Relaxation of a shock in a biased exclusion process with up to 2 particles a site

A particle hops from a site with a to a neighbour with b at rate u(a)v(b) times 25/26 to the right and 1/26 to the left, where u(1…2) = 1, 2 and v(0…1) = 1, 4. Detailed balance makes minus the generator similar to a symmetric H = Σhᵢ on the infinite chain. Bound Δ, the infimum of its positive spectrum over finite changes to the empty chain, the full chain and the kink that is empty on the left and full on the right.

All bounds are rounded outwards (lower ones down, upper ones up). The percentage width comes from the printed bounds, as does the percentage after “more than”, which is rounded up.

By occupations, minus the generator has these nonzero blocks on one bond:
01 10: [[1,−1], [−25,25]]/26, eigenvalues 0, 1
02 11 20: [[1,−1,0], [−50,52,−2], [0,−25,25]]/13, characteristic polynomial x(169x² − 1014x + 1277), eigenvalues 0, (39 − 2√61)/13, (39 + 2√61)/13
12 21: [[4,−4], [−100,100]]/13, eigenvalues 0, 8
The largest eigenvalue of any block is at most 8. The slowest blocks on two bonds are
001 010 100: [[1,−1,0], [−25,26,−1], [0,−25,25]]/26, eigenvalues 0, 21/26, 31/26
002 011 020 101 110 200: [[2,−2,0,0,0,0], [−100,105,−4,−1,0,0], [0,−50,52,0,−2,0], [0,−25,0,26,−1,0], [0,0,−100,−25,129,−4], [0,0,0,0,−50,50]]/26, eigenvalues 0, 0.975, 1.73, 1.90, 4.23, …
012 021 102 111 120 201 210: [[9,−8,−1,0,0,0,0], [−200,202,0,−2,0,0,0], [−25,0,27,−2,0,0,0], [0,−100,−100,208,−4,−4,0], [0,0,0,−50,58,0,−8], [0,0,0,−50,0,51,−1], [0,0,0,0,−200,−25,225]]/26, eigenvalues 0, 1.03, 1.78, 1.97, 7.57, …
022 112 121 202 211 220: [[1,−1,0,0,0,0], [−50,56,−4,−2,0,0], [0,−100,104,0,−4,0], [0,−25,0,26,−1,0], [0,0,−100,−50,152,−2], [0,0,0,0,−25,25]]/13, eigenvalues 0, 1.81, 1.91, 3.93, 8.01, …
122 212 221: [[4,−4,0], [−100,104,−4], [0,−100,100]]/13, eigenvalues 0, 84/13, 124/13

Upper bounds. A lone particle or hole has the band w(1 − (5/13)cos k), with w = 1 or 8, so Δ ≤ 8/13. A kink's sector has exactly one zero mode, so by min–max the second level of any truncation is at least Δ. The configurations …00122…, …001022…, …002122…, …0010022…, …0011122…, …0022122… give [[9,−1,−8,0,0,0], [−25,28,0,−1,−2,0], [−200,0,210,0,−2,−8], [0,−25,0,28,0,0], [0,−100,−100,0,217,0], [0,0,−200,0,0,210]]/26, whose lowest level is about 0.00113 and whose second is at most 0.888. A droplet, a few particles in the empty chain or holes in the full one, has no zero mode, so its first level counts. It is taken up to translation, at k = 0. Keeping more and more configurations:
sector of | configurations kept | Δ ≤ | seconds, including any abandoned larger truncations
…0022… | 5, 19, 147 | 1.34, 0.792, 0.653 | 0.6
…00122… | 6, 22, 164 | 0.888, 0.714, 0.644 | 0.9
…00200… | 3, 5, 9, 15, 31 | 1.61, 1.43, 1.29, 1.25, 1.24 | 0.04
…002100… | 8, 19, 53, 134, 526 | 1.80, 1.80, 1.80, 1.80, 1.80 | 1
…22022… | 3, 5, 9, 15, 31 | 1.88, 1.88, 1.88, 1.88, 1.88 | 0.05
…220122… | 8, 19, 53, 134, 526 | 1.93, 1.93, 1.93, 1.93, 1.93 | 1

Lower bounds. Let εₘ be the least nonzero level of m consecutive terms with open ends. Terms more than 1 apart commute, so their products are ≥ 0, and ‖h‖ ≤ 8. Squaring the block and adding its translates, as Knabe did, then gives Δ ≥ (mεₘ − 8)/(m − 1), which no length below makes positive. More flexibly, a semidefinite program makes Σᵢⱼhᵢhⱼ/(m − |i − j|) − γΣhᵢ/m + Y⊗1 − 1⊗Y ≥ 0 on the block, where Y acts on the excited states of m − 1 terms, within each class of strings that they connect. Over all translates Y cancels and only distant products are missing, so H² ≥ γH and Δ ≥ γ.
m | largest matrix | εₘ ≥ | particles in it | unknowns in Y | γ | seconds
2 | 7 | 21/26 | 1 | 5 | 0.615384 | 0.04
3 | 19 | 0.7280 | 1 | – | not run | <0.01
4 | 51 | 0.6888 | 1 | – | not run | 0.02
5 | 141 | 0.6669 | 1 | – | not run | 0.05
6 | 393 | 0.6534 | 1 | – | not run | 0.4

At m = 2, setting Y = 0 costs under 0.1% of γ.

So 0.615384 ≤ Δ ≤ 8/13, a width of under 0.001% of the upper bound. No kink or droplet has a positive level more than 0.00010% below the lower of the lone particle's and hole's bands.